Lehmann's and Ritz's bounds from two functions for a well between two plateaus

(a) A particle on the line has H = −d²/dx² + V with V = −tanh³x + 12 tanh²x − (1/4) tanh x (ħ²/2m = 1). E₀ < E₁ < … are its levels. Enclose E₀ and E₁ with 2 × 2 matrices.
(b) As in (a), with V = −tanh³x + 12 tanh²x − 4 tanh x.

Bounds, including those on roots, are rounded outwards (lower ones down, upper ones up). Percentage gaps come from the rounded numbers as printed.

(a) Put t = tanh x ∈ (−1, 1), so that t′ = 1 − t² and V = −t³ + 12t² − t/4, which tends to 53/4 on the left and 43/4 on the right.

Let E₂ mean the edge of the continuum if there is no third level. The Rosen–Morse potential V₀ = 12t² − t has levels eₙ = 12 − (3 − n)² − (1/4)/(3 − n)² while 3 − n > √2/2, and a continuum from 11. Since
  V − V₀ + 1/4 = −t³ + 3t/4 + 1/4 = (1 − t)(t + 1/2)² ≥ 0
min–max gives E₂ ≥ 43/4 − 1/4 = 21/2.

Put K = H − 21/2, and take χ₁ = φ = e^(x/2) sech²x and χ₂ = tφ. Then Kχ₁ = (−t³ + 6t² + 7t/4 − 35/4)φ and Kχ₂ = (−t⁴ + 11t²/4 − 11t/4 − 1)φ. Averaging over the normalized φ², (n + 4)⟨tⁿ⁺¹⟩ = n⟨tⁿ⁻¹⟩ + ⟨tⁿ⟩, so ⟨t⟩ = 1/4, ⟨t²⟩ = 1/4, ⟨t³⟩ = 1/8, ⟨t⁴⟩ = 1/8, ⟨t⁵⟩ = 5/64, ⟨t⁶⟩ = 5/64, ⟨t⁷⟩ = 7/128 and ⟨t⁸⟩ = 7/128. Then
  A₁₁ = (χ₁, Kχ₁) = ⟨−t³ + 6t² + 7t/4 − 35/4⟩ = −1/8 + 3/2 + 7/16 − 35/4 = −111/16
  A₁₂ = (χ₁, Kχ₂) = ⟨−t⁴ + 11t²/4 − 11t/4 − 1⟩ = −1/8 + 11/16 − 11/16 − 1 = −9/8
  A₂₂ = (χ₂, Kχ₂) = ⟨−t⁵ + 11t³/4 − 11t²/4 − t⟩ = −5/64 + 11/32 − 11/16 − 1/4 = −43/64
  B₁₁ = (Kχ₁, Kχ₁) = ⟨t⁶ − 12t⁵ + 65t⁴/2 + 77t³/2 − 1631t²/16 − 245t/8 + 1225/16⟩ = 5/64 − 15/16 + 65/16 + 77/16 − 1631/64 − 245/32 + 1225/16 = 823/16
  B₁₂ = (Kχ₁, Kχ₂) = ⟨t⁷ − 6t⁶ − 9t⁵/2 + 28t⁴ − 171t³/16 − 279t²/8 + 357t/16 + 35/4⟩ = 7/128 − 15/32 − 45/128 + 7/2 − 171/128 − 279/32 + 357/64 + 35/4 = 897/128
  B₂₂ = (Kχ₂, Kχ₂) = ⟨t⁸ − 11t⁶/2 + 11t⁵/2 + 153t⁴/16 − 121t³/8 + 33t²/16 + 11t/2 + 1⟩ = 7/128 − 55/128 + 55/128 + 153/128 − 121/64 + 33/64 + 11/8 + 1 = 9/4
and the overlaps are S = [[1, 1/4], [1/4, 1/4]]. A is negative definite, with determinant 3477/1024.

Write E = 21/2 − s. Ritz's det(A + sS) = 0 is 192s² − 1888s + 3477 = 0, with roots of at least 7.379 and 2.454. Lehmann's det(B + sA) = 0 is 55632s² − 563632s + 1091583 = 0, with roots of at most 7.524 and 2.609. The latter is Ritz's method for 1/K on the vectors Kχ, and gives lower bounds on E₀ and E₁, since K has no third negative level.

So 2.976 ≤ E₀ ≤ 3.121 and 7.891 ≤ E₁ ≤ 8.046, gaps of 2.9% and 3.1% of the numerical spacing. The uncertified numerical values are 2.9893 and 7.9315.

(b) Put t = tanh x ∈ (−1, 1), so that t′ = 1 − t² and V = −t³ + 12t² − 4t, which tends to 17 on the left and 7 on the right.

The Rosen–Morse potential V₀ = 12t² − 3t has levels eₙ = 12 − (3 − n)² − (9/4)/(3 − n)² while 3 − n > √6/2, and a continuum from 9. Since
  V − V₀ + 2 = −t³ − t + 2 = (1 − t)[(t + 1/2)² + 7/4] ≥ 0
min–max gives E₂ ≥ 9 − 2 = 7.

Put K = H − 7, and take χ₁ = φ = e^(3x/2) sech²x and χ₂ = tφ. Then Kχ₁ = (−t³ + 6t² + 2t − 29/4)φ and Kχ₂ = (−t⁴ + 5t² − 5t/4 − 3)φ. Averaging over the normalized φ², (n + 4)⟨tⁿ⁺¹⟩ = n⟨tⁿ⁻¹⟩ + 3⟨tⁿ⟩, so ⟨t⟩ = 3/4, ⟨t²⟩ = 13/20, ⟨t³⟩ = 23/40, ⟨t⁴⟩ = 21/40, ⟨t⁵⟩ = 31/64, ⟨t⁶⟩ = 29/64, ⟨t⁷⟩ = 273/640 and ⟨t⁸⟩ = 259/640. Then
  A₁₁ = (χ₁, Kχ₁) = ⟨−t³ + 6t² + 2t − 29/4⟩ = −23/40 + 39/10 + 3/2 − 29/4 = −97/40
  A₁₂ = (χ₁, Kχ₂) = ⟨−t⁴ + 5t² − 5t/4 − 3⟩ = −21/40 + 13/4 − 15/16 − 3 = −97/80
  A₂₂ = (χ₂, Kχ₂) = ⟨−t⁵ + 5t³ − 5t²/4 − 3t⟩ = −31/64 + 23/8 − 13/16 − 9/4 = −43/64
  B₁₁ = (Kχ₁, Kχ₁) = ⟨t⁶ − 12t⁵ + 32t⁴ + 77t³/2 − 83t² − 29t + 841/16⟩ = 29/64 − 93/16 + 84/5 + 1771/80 − 1079/20 − 87/4 + 841/16 = 3341/320
  B₁₂ = (Kχ₁, Kχ₂) = ⟨t⁷ − 6t⁶ − 7t⁵ + 77t⁴/2 + 11t³/2 − 227t²/4 + 49t/16 + 87/4⟩ = 273/640 − 87/32 − 217/64 + 1617/80 + 253/80 − 2951/80 + 147/64 + 87/4 = 621/128
  B₂₂ = (Kχ₂, Kχ₂) = ⟨t⁸ − 10t⁶ + 5t⁵/2 + 31t⁴ − 25t³/2 − 455t²/16 + 15t/2 + 9⟩ = 259/640 − 145/32 + 155/128 + 651/40 − 115/16 − 1183/64 + 45/8 + 9 = 37/16
and the overlaps are S = [[1, 3/4], [3/4, 13/20]]. A is negative definite, with determinant 2037/12800.

Write E = 7 − s. Ritz's det(A + sS) = 0 is 1120s² − 5496s + 2037 = 0, with roots of at least 4.503 and 0.403. Lehmann's det(B + sA) = 0 is 65184s² − 351260s + 248335 = 0, with roots of at most 4.552 and 0.837.

So 2.448 ≤ E₀ ≤ 2.497 and 6.163 ≤ E₁ ≤ 6.597, gaps of 1.2% and 11% of the numerical spacing. The uncertified numerical values are 2.4620 and 6.5092.